A ladder of bounds on the lowest ¹Σ⁺, ³Σ⁺ and ³Π levels of He₃⁴⁺ beside a charge −1/2 (line, R = 1.25 bohr)

Two electrons move in the continuum around fixed point charges: He(1), He(2), X and He(3) lie on a line in that order, with spacing R, where R = 1.25. In atomic units Ĥ = h₁ + h₂ + 1/r₁₂, with h = −∇²/2 − 2/r_He(1) − 2/r_He(2) + (1/2)/r_X − 2/r_He(3). Energies omit the Coulomb energy among the centres, −2·1/1.25 + 4/1.25 − 1/2.5 + 4/2.5 + 4/3.75 ≈ 3.867. The point group is C∞v, of whose rotations about the z axis only multiples of 45° are used to sort the states. In each of the sectors ¹Σ⁺ (totally symmetric), ³Σ⁺ and ³Π (transforming like x), the levels are E₀ ≤ E₁ ≤ …, with each multiplet counted once. Enclose E₀.

Bounds are rounded outwards (lower ones and ρ down, upper ones up). Percentage gaps come from the printed numbers.

The simplest bound drops the negative charge, which only repels the electrons, and unites the other centres. With the hydrogen-like g_A = −∇²/2 − 6/r_A, h ≥ (1/3)g_He(1) + (1/3)g_He(2) + (1/3)g_He(3), so dropping the electrons' own repulsion and filling each g's shells gives at least −36 for singlets (1s²) and −22.5 for triplets (1s 2s). The states of h below −0.725 are counted by the eigenvalues above 1 of its Birman–Schwinger kernel. Expanding that in 2024 Sturmians, with a bound on the rest, shows that eigenvalue number 29 is at most 0.995, so there are only 28: 10×σ + 5×π + 3×δ + φ. Gaussian orbitals |i⟩ approximate those, and 2×π + 3×σ more allow for correlation. Bounds on their residuals prove h ≥ Σ eᵢ|i⟩⟨i| − 0.725(1 − P), where P projects on all 35. These are the main ones used below, with their radius about the centre of |charge|, their mean inverse distance from each kind of centre (which shows where they sit) and their e:

orbital | √⟨r²⟩ | ⟨1/r_He(1)⟩ | ⟨1/r_He(2)⟩ | ⟨1/r_X⟩ | ⟨1/r_He(3)⟩ | e
1σ | 1.38 | 1.48 | 1.56 | 0.58 | 0.33 | −4.374
2σ | 1.61 | 1.43 | 1.34 | 0.65 | 0.44 | −3.184
3σ | 2.13 | 0.36 | 0.50 | 0.77 | 1.89 | −2.932
1π | 1.94 | 0.68 | 0.72 | 0.49 | 0.33 | −2.021
4σ | 2.4 | 0.52 | 0.63 | 0.49 | 0.41 | −1.730
2π | 2.6 | 0.40 | 0.43 | 0.51 | 0.49 | −1.456
3π | 3.5 | 0.39 | 0.44 | 0.35 | 0.30 | −1.127
4π | 3.5 | 0.36 | 0.34 | 0.34 | 0.36 | −1.025

¹Σ⁺ has 13·14/2 (σ⊗σ) + 7·8/2 (π⊗π) + 3·4/2 (δ⊗δ) + 1·2/2 (φ⊗φ) = 126 configurations. ³Σ⁺ has 13·12/2 (σ⊗σ) + 7·6/2 (π⊗π) + 3·2/2 (δ⊗δ) = 102 configurations. ³Π has 13·7 (σ⊗π) + 7·3 (π⊗δ) + 3·1 (δ⊗φ) = 115 configurations. Without repulsion a configuration has its bare energy, the sum of its e. A state with an electron outside P is only known to lie above −4.374 − 0.725 = −5.099, a ceiling on every bound from these orbitals. Bazley's projection restores part of the repulsion: by Cauchy–Schwarz, 1/r₁₂ is at least the operator that is (Q r₁₂ Q)⁻¹ on a set Q of configurations and 0 elsewhere, so that replacement lowers every level.

Alone in Q, a configuration is lifted by 1/⟨r₁₂⟩, which is less than its true ⟨1/r₁₂⟩, while the others stay at their bare energies. The lowest few are:

sector | configuration | bare | ⟨r₁₂⟩ | bare + 1/⟨r₁₂⟩ | ⟨1/r₁₂⟩
¹Σ⁺ | (1σ)² | −4.374 − 4.374 = −8.748 | 1.117 | −7.85 | 1.18
¹Σ⁺ | 1σ 2σ | −4.374 − 3.184 = −7.558 | 1.134 | −6.68 | 1.30
¹Σ⁺ | 1σ 3σ | −4.374 − 2.932 = −7.306 | 3.035 | −6.98 | 0.422
¹Σ⁺ | (2σ)² | −3.184 − 3.184 = −6.368 | 1.632 | −5.76 | 0.934
³Σ⁺ | 1σ 2σ | −4.374 − 3.184 = −7.558 | 1.683 | −6.96 | 0.696
³Σ⁺ | 1σ 3σ | −4.374 − 2.932 = −7.306 | 3.070 | −6.98 | 0.366
³Σ⁺ | 2σ 3σ | −3.184 − 2.932 = −6.116 | 3.254 | −5.81 | 0.344
³Σ⁺ | 1σ 4σ | −4.374 − 1.730 = −6.104 | 2.385 | −5.68 | 0.487
³Π | 1σ 1π | −4.374 − 2.021 = −6.395 | 1.882 | −5.86 | 0.625
³Π | 1σ 2π | −4.374 − 1.456 = −5.830 | 2.966 | −5.49 | 0.401
³Π | 1σ 3π | −4.374 − 1.127 = −5.501 | 3.206 | −5.19 | 0.395
³Π | 1σ 4π | −4.374 − 1.025 = −5.399 | 3.563 | −5.12 | 0.338

With Q made of all configurations of the lowest orbitals (32 s in all), each sector's first two levels are bounded as follows:

orbitals | size of Q in ¹Σ⁺ | E₀ ≥ | E₁ ≥ | size of Q in ³Σ⁺ | E₀ ≥ | E₁ ≥ | size of Q in ³Π | E₀ ≥ | E₁ ≥
1 | 1 | −7.853 | −7.558 | 0 | −7.558 | −7.306 | 0 | −6.395 | −5.830
2 | 3 | −7.826 | −7.306 | 1 | −7.306 | −6.964 | 0 | −6.395 | −5.830
3 | 6 | −7.819 | −7.008 | 3 | −7.033 | −6.872 | 0 | −6.395 | −5.830
5 | 7 | −7.812 | −7.008 | 3 | −7.033 | −6.872 | 3 | −5.864 | −5.830
8 | 13 | −7.793 | −7.007 | 7 | −7.031 | −6.865 | 8 | −5.855 | −5.501
12 | 25 | −7.788 | −7.004 | 16 | −7.028 | −6.855 | 14 | −5.853 | −5.501
18 | 47 | −7.781 | −7.003 | 34 | −7.027 | −6.852 | 36 | −5.841 | −5.477
28 | 77 | −7.778 | −7.002 | 58 | −7.026 | −6.849 | 68 | −5.840 | −5.471
31 | 94 | −7.768 | −7.002 | 73 | −7.025 | −6.843 | 87 | −5.832 | −5.470
35 | 126 | −7.728 | −7.001 | 102 | −7.023 | −6.823 | 115 | −5.823 | −5.464

For a normalized ψ of K symmetrized correlated Gaussians, λ = ⟨Ĥ⟩ is an upper bound and r = (Ĥ − λ)ψ is the residual. If λ < ρ ≤ E₁, then (Ĥ − E₀)(Ĥ − ρ) ≥ 0, which gives Temple's E₀ ≥ λ − ‖r‖²/(ρ − λ). Even with half its kinetic energy, h is certified to stay above −7.2. So with T the electrons' kinetic energy and any s > 0, Ĥ + c ≥ (T + s)/2 for c = 14.4 + s/2. Dividing the product by Ĥ + c discounts the residual's short wavelengths, and gives the weighted bound E₀ ≥ λ − μ(ρ + c)/(ρ − λ) for a certified μ ≥ 2⟨r|(T + s)⁻¹|r⟩. Both norms are rounded up far enough to cover the rounding of λ.

¹Σ⁺ has ρ = −7.001, s = 2 and c = 15.4:

K | λ | ‖r‖² | μ | Temple's bound | weighted bound | seconds
4 | −7.517 | 8.42 | 0.220 | −23.9 | −11.098 | 0.07
8 | −7.587 | 5.20 | 0.0792 | −16.47 | −8.723 | 0.2
16 | −7.616 | 3.23 | 0.0176 | −12.87 | −7.857 | 0.3
32 | −7.6229 | 1.77 | 0.00393 | −10.47 | −7.6760 | 0.7
64 | −7.62456 | 0.864 | 0.000659 | −9.02 | −7.63344 | 1.8
128 | −7.624779 | 0.283 | 5.42×10⁻⁵ | −8.079 | −7.625509 | 6.4
256 | −7.6247959 | 0.130 | 5.80×10⁻⁶ | −7.834 | −7.6248740 | 26

In the last row ρ − λ = 0.6237959, so the weighted bound subtracts 5.80×10⁻⁶·8.399/0.6237959 ≤ 0.0000781.

³Σ⁺ has ρ = −6.823, s = 2 and c = 15.4:

K | λ | ‖r‖² | μ | Temple's bound | weighted bound | seconds
4 | −6.806 | 9.59 | 0.306 | no bound | no bound | 0.09
8 | −6.913 | 6.91 | 0.105 | −83.7 | −16.920 | 0.2
16 | −6.959 | 5.23 | 0.0484 | −45.5 | −10.012 | 0.3
32 | −6.978 | 3.11 | 0.00979 | −27.1 | −7.520 | 0.7
64 | −6.9819 | 1.33 | 0.00132 | −15.36 | −7.0532 | 2.0
128 | −6.98241 | 0.502 | 0.000126 | −10.14 | −6.98919 | 6.4
256 | −6.982451 | 0.161 | 1.54×10⁻⁵ | −8.00 | −6.983280 | 25

In the last row ρ − λ = 0.159451, so the weighted bound subtracts 1.54×10⁻⁵·8.577/0.159451 ≤ 0.000829.

³Π has ρ = −5.464, s = 5 and c = 16.9 (its Gaussians also reach ³Φ, which Bazley's bound puts above −5.099):

K | λ | ‖r‖² | μ | Temple's bound | weighted bound | seconds
4 | −5.691 | 4.59 | 0.111 | −26.0 | −11.284 | 0.1
8 | −5.753 | 3.55 | 0.0404 | −18.1 | −7.352 | 0.2
16 | −5.776 | 2.15 | 0.0135 | −12.67 | −6.271 | 0.5
32 | −5.782 | 1.18 | 0.00294 | −9.50 | −5.888 | 1.3
64 | −5.7842 | 0.600 | 0.000574 | −7.66 | −5.8048 | 3.5
128 | −5.78451 | 0.231 | 0.000106 | −6.506 | −5.78830 | 14
256 | −5.784552 | 0.106 | 2.44×10⁻⁵ | −6.116 | −5.785423 | 44

In the last row ρ − λ = 0.320552, so the weighted bound subtracts 2.44×10⁻⁵·11.436/0.320552 ≤ 0.000871.

Here are the lower bounds together. In brackets is each one's gap to the best upper bound, relative to the ionization energy (the ion's ground energy, from a separate trial function, less this level's upper bound: −4.347 + 7.624 = 3.277 for ¹Σ⁺, −4.347 + 6.982 = 2.635 for ³Σ⁺, −4.347 + 5.784 = 1.437 for ³Π).

method | ¹Σ⁺ | ³Σ⁺ | ³Π
united positive centres | −36 (866%) | −22.5 (589%) | −22.5 (1163%)
bare | −8.748 (34%) | −7.558 (22%) | −6.395 (42%)
Bazley, one configuration | −7.853 (7.0%) | −7.306 (12%) | −5.864 (5.5%)
Bazley, 35 orbitals | −7.728 (3.1%) | −7.023 (1.5%) | −5.823 (2.7%)
Temple | −7.834 (6.4%) | −8.00 (39%) | −6.116 (23%)
weighted | −7.6248740 (0.0024%) | −6.983280 (0.031%) | −5.785423 (0.061%)
E₀ ∈ | [−7.6248740, −7.6247959] | [−6.983280, −6.982451] | [−5.785423, −5.784552]

³Σ⁺ − ¹Σ⁺ is in [0.6415159, 0.6424230], and the first row whose bound on ³Σ⁺ proves that order is "bare". ³Π − ¹Σ⁺ is in [1.8393729, 1.8403220], and the first row whose bound on ³Π proves that order is "bare". The lowest triplet is ³Σ⁺, as the same methods give ³Π ≥ −5.785423, ³Δ ≥ −5.222 and at least −5.099 in every other sector. The last trial functions have these means, which are not bounds (Σ runs over the electrons, and equivalent centres are averaged):

state | kinetic energy | r₁₂ | 1/r₁₂ | Σ1/r_He(1) | Σ1/r_He(2) | Σ1/r_X | Σ1/r_He(3)
¹Σ⁺ | 3.750 | 1.31 | 0.973 | 2.846 | 2.949 | 1.157 | 0.668
³Σ⁺ | 4.014 | 3.11 | 0.360 | 1.930 | 1.963 | 1.346 | 2.121
³Π | 2.881 | 2.21 | 0.534 | 2.049 | 2.141 | 1.053 | 0.673